Building Bazley's bound for ¹A′, ³A′ and ³A″ in LiHeH⁴⁺ (isosceles triangle with apex angle 75°, R = 1.25 bohr)

Two electrons move in the continuum around fixed nuclei: Li and He are each a distance R from H, at an angle of 75°, where R = 1.25. In atomic units Ĥ = h₁ + h₂ + 1/r₁₂, with h = −∇²/2 − 3/r_Li − 1/r_H − 2/r_He. Energies omit the nuclear repulsion, 2/1.25 + 3/1.25 + 6/1.522 ≈ 7.942. The point group is Cs, with Li at (0.66, 0, 0), H at (−0.33, −0.77, 0) and He at (−0.82, 0.38, 0). In each of the sectors ¹A′ (totally symmetric), ³A′ and ³A″ (transforming like z), the levels are E₀ ≤ E₁ ≤ …, with each multiplet counted once. Which configurations carry the lower bound on E₀?

Bounds are rounded outwards (lower ones down, upper ones up). Gaps and percentages come from the printed numbers.

The states of h below −1.44 are counted by the eigenvalues above 1 of its Birman–Schwinger kernel. Expanding that in 1518 Sturmians, with a bound on the rest, shows that eigenvalue number 14 is at most 0.953, so there are only 13: 9×a′ + 4×a″. Gaussian orbitals |i⟩ approximate those, and 7×a′ + 3×a″ more, marked °, allow for correlation. Bounds on their residuals prove h ≥ Σ eᵢ|i⟩⟨i| − 1.44(1 − P), where P projects on all 23. These are the main ones used below, with their radius about the centre of charge, their mean inverse distance from each kind of centre (which shows where they sit) and their e:

orbital | √⟨r²⟩ | ⟨1/r_Li⟩ | ⟨1/r_H⟩ | ⟨1/r_He⟩ | e
1a′ | 0.820 | 2.89 | 0.86 | 0.73 | −6.688
2a′ | 1.07 | 0.93 | 0.93 | 1.96 | −4.720
3a′ | 1.27 | 0.86 | 1.37 | 0.86 | −3.391
1a″ | 1.40 | 0.86 | 0.73 | 0.70 | −2.963
4a′ | 1.9 | 0.84 | 0.58 | 0.54 | −2.474
5a′ | 1.6 | 0.89 | 0.63 | 0.89 | −2.419
2a″ | 2.0 | 0.63 | 0.56 | 0.65 | −1.959
7a′ | 2.4 | 0.55 | 0.48 | 0.65 | −1.918
4a″ | 3.0 | 0.46 | 0.42 | 0.41 | −1.515
10a′° | 1.8 | 1.08 | 0.72 | 0.80 | −1.181
11a′° | 1.7 | 1.47 | 0.67 | 1.36 | −1.065
15a′° | 1.8 | 1.87 | 0.75 | 1.03 | −0.572
7a″° | 2.1 | 1.07 | 0.66 | 0.67 | −0.416

Without repulsion a configuration has its bare energy, the sum of its e. A state with an electron outside P is only known to lie above −6.688 − 1.44 = −8.128, a ceiling on every bound from these orbitals. Bazley's projection restores part of the repulsion: by Cauchy–Schwarz, 1/r₁₂ is at least the operator that is (Q r₁₂ Q)⁻¹ on a set Q of configurations and 0 elsewhere, so that replacement lowers every level. A bound is set either by an eigenvalue of the matrix inside Q or by something left outside. Q starts from the lowest configuration. Each later step adds the lowest one outside if that holds the bound down, and otherwise the one that gains most at that step. The first few give a certificate: with their bare energies D on a diagonal and a rounded matrix M ≥ Q r₁₂ Q, completing squares in D + M⁻¹ − x leaves as many negative ones as there are eigenvalues below x. That is done with the exact M⁻¹ and shown rounded, without terms under 0.0005, and rounding M and x can leave it a little below the table's row for the same configurations. The conclusions use each table's last row, and not these short certificates.

¹A′ has 16·17/2 (a′⊗a′) + 7·8/2 (a″⊗a″) = 164 configurations. From above, 256 correlated Gaussians give −11.7765, which leaves 1.5995 to recover from bare (1a′)².

added to Q | its bare energy | bound set by | E₀ ≥ | recovered
(1a′)² | −6.688 − 6.688 = −13.376 | Q's matrix | −12.079 | 81.1%
1a′ 2a′ | −6.688 − 4.720 = −11.408 | Q's matrix | −12.054 | 82.7%
1a′ 4a′ | −6.688 − 2.474 = −9.162 | Q's matrix | −12.035 | 83.8%
1a′ 11a′° | −6.688 − 1.065 = −7.753 | Q's matrix | −12.023 | 84.6%
1a′ 5a′ | −6.688 − 2.419 = −9.107 | Q's matrix | −12.008 | 85.5%
1a′ 15a′° | −6.688 − 0.572 = −7.260 | Q's matrix | −11.990 | 86.7%
1a′ 10a′° | −6.688 − 1.181 = −7.869 | Q's matrix | −11.978 | 87.4%
all 164 |  | Q's matrix | −11.889 | 93.0%

For the first three, with x = −12.037:

rows of M | rows of M⁻¹, to four decimals | diagonal of D + M⁻¹ − x
0.772  −0.210  0.160 | 1.3705  0.1927  −0.1095 | 0.0315
−0.210  1.386  −0.189 | 0.1927  0.7599  0.0675 | 1.3889
0.160  −0.189  1.670 | −0.1095  0.0675  0.6169 | 3.4919

The quadratic form is about 3.492(v₃ − 0.031v₁ + 0.019v₂)² + 1.388(v₂ + 0.140v₁)² + 0.0007v₁². Outside Q nothing is below 1a′ 3a′ at −10.079, so E₀ ≥ −12.037, against the table's −12.035.

³A′ has 16·15/2 (a′⊗a′) + 7·6/2 (a″⊗a″) = 141 configurations. From above, 256 correlated Gaussians give −10.7009, which leaves 0.7071 to recover from bare 1a′ 2a′.

added to Q | its bare energy | bound set by | E₀ ≥ | recovered
1a′ 2a′ | −6.688 − 4.720 = −11.408 | Q's matrix | −10.765 | 90.9%
2a′ 4a′ | −4.720 − 2.474 = −7.194 | Q's matrix | −10.756 | 92.2%
2a′ 10a′° | −4.720 − 1.181 = −5.901 | Q's matrix | −10.748 | 93.3%
1a′ 7a′ | −6.688 − 1.918 = −8.606 | Q's matrix | −10.744 | 93.9%
1a′ 5a′ | −6.688 − 2.419 = −9.107 | Q's matrix | −10.740 | 94.5%
1a′ 15a′° | −6.688 − 0.572 = −7.260 | Q's matrix | −10.736 | 95.0%
1a′ 4a′ | −6.688 − 2.474 = −9.162 | Q's matrix | −10.733 | 95.5%
all 141 |  | Q's matrix | −10.711 | 98.6%

For the first three, with x = −10.749:

rows of M | rows of M⁻¹, to four decimals | diagonal of D + M⁻¹ − x
1.554  −0.226  −0.150 | 0.6622  0.0815  0.0710 | 0.0032
−0.226  2.278  −0.507 | 0.0815  0.4755  0.1278 | 4.0305
−0.150  −0.507  1.982 | 0.0710  0.1278  0.5426 | 5.3906

The quadratic form is about 5.391(v₃ + 0.013v₁ + 0.024v₂)² + 4.027(v₂ + 0.020v₁)² + 0.0007v₁². Outside Q nothing is below 1a′ 3a′ at −10.079, so E₀ ≥ −10.749, against the table's −10.748.

³A″ has 16·7 (a′⊗a″) = 112 configurations. From above, 256 correlated Gaussians give −8.9207, which leaves 0.7303 to recover from bare 1a′ 1a″.

added to Q | its bare energy | bound set by | E₀ ≥ | recovered
1a′ 1a″ | −6.688 − 2.963 = −9.651 | Q's matrix | −8.996 | 89.7%
1a′ 4a″ | −6.688 − 1.515 = −8.203 | Q's matrix | −8.983 | 91.5%
1a′ 7a″° | −6.688 − 0.416 = −7.104 | Q's matrix | −8.971 | 93.1%
1a″ 4a′ | −2.963 − 2.474 = −5.437 | Q's matrix | −8.966 | 93.8%
1a′ 2a″ | −6.688 − 1.959 = −8.647 | Q's matrix | −8.962 | 94.3%
1a″ 10a′° | −2.963 − 1.181 = −4.144 | Q's matrix | −8.959 | 94.8%
2a′ 2a″ | −4.720 − 1.959 = −6.679 | Q's matrix | −8.957 | 95.0%
all 112 |  | Q's matrix | −8.935 | 98.0%

For the first three, with x = −8.972:

rows of M | rows of M⁻¹, to four decimals | diagonal of D + M⁻¹ − x
1.526  −0.344  −0.182 | 0.6944  0.1135  0.1130 | 0.0154
−0.344  2.829  −0.728 | 0.1135  0.4119  0.1733 | 1.1809
−0.182  −0.728  1.849 | 0.1130  0.1733  0.6202 | 2.4882

The quadratic form is about 2.488(v₃ + 0.045v₁ + 0.070v₂)² + 1.169(v₂ + 0.090v₁)² + 0.0007v₁². Outside Q nothing is below 1a′ 2a″ at −8.647, so E₀ ≥ −8.972, against the table's −8.971.

Taking out of the full Q every configuration with an orbital of one symmetry lowers the bounds by:

orbitals | ¹A′ | ³A′ | ³A″
a′ | 1.487 (to bare (1a′)²) | 0.697 (to bare 1a′ 2a′) | 0.716 (to bare 1a′ 1a″)
a″ | 0.017 | 0.002 | 0.716 (to bare 1a′ 1a″)

The full bounds took 20 s. In the vector that attains each (uncertified), the slack comes from the projected repulsion and from replacing h by e. Those two parts reach from the unrounded bound up to that vector's own true energy, and so need not add up to the gap to the Gaussians' upper bound. That gap is also given relative to the ionization energy (the ion's ground energy, from a separate trial function, less this level's upper bound: −6.686 + 11.776 = 5.090 for ¹A′, −6.686 + 10.700 = 4.014 for ³A′, −6.686 + 8.920 = 2.234 for ³A″).

sector | leading weights | true − projected repulsion | ⟨h₁ + h₂⟩ − bare | gap
¹A′ | (1a′)² 0.952, 1a′ 2a′ 0.037, 1a′ 4a′ 0.0029 | 1.4830 − 1.3639 = 0.1191 | 0.0107 | 0.1125 (2.2%)
³A′ | 1a′ 2a′ 0.995, 1a′ 5a′ 0.0010 | 0.6890 − 0.6828 = 0.0062 | 0.0046 | 0.0101 (0.25%)
³A″ | 1a′ 1a″ 0.975, 1a′ 2a″ 0.011, 1a′ 4a″ 0.0099 | 0.6910 − 0.6796 = 0.0114 | 0.0057 | 0.0143 (0.64%)